Anticommuting sets for the transverse-field Ising model on a triangle

Each site has a spin ½ with Pauli matrices X, Y, Z, and a string is a product of these. Enclose the lowest eigenvalue E₀ of
  (a) H = 3Z₁Z₂ + 3Z₁Z₃ − 3Z₂Z₃ − X₁ − 2X₂ − 2X₃
  (b) H = −2Z₁Z₂ − Z₁Z₃ − 2Z₂Z₃ − 2X₁ − 2X₂ − 2X₃
  (c) H = Z₁Z₂ + Z₁Z₃ + Z₂Z₃ − 5X₁ − 5X₂ − 5X₃
  (d) H = Z₁Z₂ + Z₁Z₃ + Z₂Z₃ − 5X₁ − 2X₂ − 2X₃

Bounds are rounded outwards (lower ones down, upper ones up). Percentages come from the rounded numbers as printed.

(a) Giving each term its own lowest eigenvalue, E₀ ≥ −14. These terms anticommute:
  Z₁Z₂ with X₁, X₂
  Z₁Z₃ with X₁, X₃
  Z₂Z₃ with X₂, X₃
A sum Σ aP of mutually anticommuting strings squares to Σ a², so it is at least −√(Σ a²). Splitting the terms into such groups,
  −X₁ + 3Z₁Z₂ ≥ −√(1 + 9) = −√10
  −2X₂ − 3Z₂Z₃ ≥ −√(4 + 9) = −√13
  −2X₃ + 3Z₁Z₃ ≥ −√(4 + 9) = −√13
and E₀ ≥ −√10 − 2√13 ≥ −10.3734.

Putting a = ⟨P⟩ gives Σ⟨P⟩² ≤ 1 on any such set. These inequalities can be added with weights, even where the sets overlap. The weighted sets
  3 × {Z₁Z₂, X₁}
  2 × {Z₁Z₂, X₂}
  5 × {Z₁Z₃, X₃}
  4 × {Z₂Z₃, X₂}
  1 × {Z₂Z₃, X₃}
add up to 5⟨Z₁Z₂⟩² + 5⟨Z₁Z₃⟩² + 5⟨Z₂Z₃⟩² + 3⟨X₁⟩² + 6⟨X₂⟩² + 6⟨X₃⟩² ≤ 15. By Cauchy–Schwarz, with each squared coupling divided by its coefficient in that sum,
  ⟨H⟩² ≤ 15·(9/5 + 9/5 + 9/5 + 1/3 + 4/6 + 4/6) = 106,
so E₀ ≥ −√106 ≥ −10.2957.

For an upper bound, take the state (unnormalized, with Z = 1 on ↑):
  |↑↑↑⟩ + |↑↑↓⟩ + |↑↓↑⟩ + 6|↑↓↓⟩ + 6|↓↑↑⟩ + |↓↑↓⟩ + |↓↓↑⟩ + |↓↓↓⟩ on sites 1, 2 and 3, with ⟨X₁⟩ = ⟨X₂⟩ = ⟨X₃⟩ = 14/39, ⟨Z₁Z₂⟩ = ⟨Z₁Z₃⟩ = −35/39, ⟨Z₂Z₃⟩ = 35/39
This gives ⟨H⟩ = 3·(−35/39) + 3·(−35/39) − 3·(35/39) − 14/39 − 2·(14/39) − 2·(14/39) = −385/39 ≤ −9.8717.

Hence −10.2957 ≤ E₀ ≤ −9.8717, a gap of 4.3% of the trial energy's depth below the spectrum's mean (at 0). Numerically (uncertified) E₀ ≈ −9.9009, so the lower bound has 93% of the slack. In the numerical ground state the sets have Σ⟨P⟩² ≈ 0.91, 0.97, 0.97, 0.91, 0.91. Equality in the bound would need, among other things, ⟨X₂⟩ ≈ 0.49, ⟨X₃⟩ ≈ 0.49 and ⟨X₁⟩ ≈ 0.49, where that state has 0.40, 0.40 and 0.32.

(b) Term by term, E₀ ≥ −11. Grouping the terms,
  −2X₁ − 2Z₁Z₂ ≥ −√(4 + 4) = −2√2
  −2X₂ − 2Z₂Z₃ ≥ −√(4 + 4) = −2√2
  −2X₃ − Z₁Z₃ ≥ −√(4 + 1) = −√5
and E₀ ≥ −4√2 − √5 ≥ −7.8930.

The weighted sets
  5 × {Z₁Z₂, X₁}
  1 × {Z₁Z₂, X₂}
  3 × {Z₁Z₃, X₃}
  4 × {Z₂Z₃, X₂}
  2 × {Z₂Z₃, X₃}
add up to 6⟨Z₁Z₂⟩² + 3⟨Z₁Z₃⟩² + 6⟨Z₂Z₃⟩² + 5⟨X₁⟩² + 5⟨X₂⟩² + 5⟨X₃⟩² ≤ 15. By Cauchy–Schwarz,
  ⟨H⟩² ≤ 15·(4/6 + 1/3 + 4/6 + 4/5 + 4/5 + 4/5) = 61,
so E₀ ≥ −√61 ≥ −7.8103.

For an upper bound, take the state:
  5|↑↑↑⟩ + 2|↑↑↓⟩ + 2|↑↓↑⟩ + 2|↑↓↓⟩ + 2|↓↑↑⟩ + 2|↓↑↓⟩ + 2|↓↓↑⟩ + 5|↓↓↓⟩ on sites 1, 2 and 3, with ⟨X₁⟩ = ⟨X₂⟩ = ⟨X₃⟩ = 28/37, ⟨Z₁Z₂⟩ = ⟨Z₁Z₃⟩ = ⟨Z₂Z₃⟩ = 21/37
This gives ⟨H⟩ = −2·(21/37) − 21/37 − 2·(21/37) − 2·(28/37) − 2·(28/37) − 2·(28/37) = −273/37 ≤ −7.3783.

Hence −7.8103 ≤ E₀ ≤ −7.3783, a gap of 5.9% of the trial energy's depth below the spectrum's mean (at 0). Numerically E₀ ≈ −7.4029, so the lower bound has 94% of the slack. In the ground state the sets have Σ⟨P⟩² ≈ 0.94, 0.86, 0.86, 0.86, 0.94. Equality in the bound would need, among other things, ⟨Z₁Z₃⟩ ≈ 0.64, ⟨Z₁Z₂⟩ ≈ 0.64 and ⟨Z₂Z₃⟩ ≈ 0.64, where that state has 0.52, 0.59 and 0.59.

(c) Term by term, E₀ ≥ −18. Grouping the terms,
  −5X₁ + Z₁Z₂ ≥ −√(25 + 1) = −√26
  −5X₂ + Z₂Z₃ ≥ −√(25 + 1) = −√26
  −5X₃ + Z₁Z₃ ≥ −√(25 + 1) = −√26
and E₀ ≥ −3√26 ≥ −15.2971.

For an upper bound, take the state:
  4|↑↑↑⟩ + 5|↑↑↓⟩ + 5|↑↓↑⟩ + 5|↑↓↓⟩ + 5|↓↑↑⟩ + 5|↓↑↓⟩ + 5|↓↓↑⟩ + 4|↓↓↓⟩ on sites 1, 2 and 3, with ⟨X₁⟩ = ⟨X₂⟩ = ⟨X₃⟩ = 90/91, ⟨Z₁Z₂⟩ = ⟨Z₁Z₃⟩ = ⟨Z₂Z₃⟩ = −9/91
This gives ⟨H⟩ = −9/91 − 9/91 − 9/91 − 5·(90/91) − 5·(90/91) − 5·(90/91) = −1377/91 ≤ −15.1318.

Hence −15.2971 ≤ E₀ ≤ −15.1318, a gap of 1.1% of the trial energy's depth below the spectrum's mean (at 0). Numerically E₀ ≈ −15.1355, so the lower bound has 98% of the slack.

(d) Term by term, E₀ ≥ −12. Grouping the terms,
  −5X₁ + Z₁Z₂ ≥ −√(25 + 1) = −√26
  −2X₂ + Z₂Z₃ ≥ −√(4 + 1) = −√5
  −2X₃ + Z₁Z₃ ≥ −√(4 + 1) = −√5
and E₀ ≥ −2√5 − √26 ≥ −9.5712.

The weighted sets
  3 × {Z₁Z₂, X₁}
  2 × {Z₁Z₃, X₁}
  1 × {Z₁Z₃, X₃}
  2 × {Z₂Z₃, X₂}
  1 × {Z₂Z₃, X₃}
add up to 3⟨Z₁Z₂⟩² + 3⟨Z₁Z₃⟩² + 3⟨Z₂Z₃⟩² + 5⟨X₁⟩² + 2⟨X₂⟩² + 2⟨X₃⟩² ≤ 9. By Cauchy–Schwarz,
  ⟨H⟩² ≤ 9·(1/3 + 1/3 + 1/3 + 25/5 + 4/2 + 4/2) = 90,
so E₀ ≥ −3√10 ≥ −9.4869.

For an upper bound, take the state:
  3|↑↑↑⟩ + 4|↑↑↓⟩ + 4|↑↓↑⟩ + 4|↑↓↓⟩ + 4|↓↑↑⟩ + 4|↓↑↓⟩ + 4|↓↓↑⟩ + 3|↓↓↓⟩ on sites 1, 2 and 3, with ⟨X₁⟩ = ⟨X₂⟩ = ⟨X₃⟩ = 56/57, ⟨Z₁Z₂⟩ = ⟨Z₁Z₃⟩ = ⟨Z₂Z₃⟩ = −7/57
This gives ⟨H⟩ = −7/57 − 7/57 − 7/57 − 5·(56/57) − 2·(56/57) − 2·(56/57) = −175/19 ≤ −9.2105.

Hence −9.4869 ≤ E₀ ≤ −9.2105, a gap of 3.0% of the trial energy's depth below the spectrum's mean (at 0). Numerically E₀ ≈ −9.2246, so the lower bound has 95% of the slack. In the ground state the sets have Σ⟨P⟩² ≈ 0.98, 0.98, 0.95, 0.98, 0.98. Equality in the bound would need, among other things, ⟨Z₁Z₂⟩ ≈ −0.32, ⟨Z₁Z₃⟩ ≈ −0.32 and ⟨Z₂Z₃⟩ ≈ −0.32, where that state has −0.10, −0.10 and −0.20.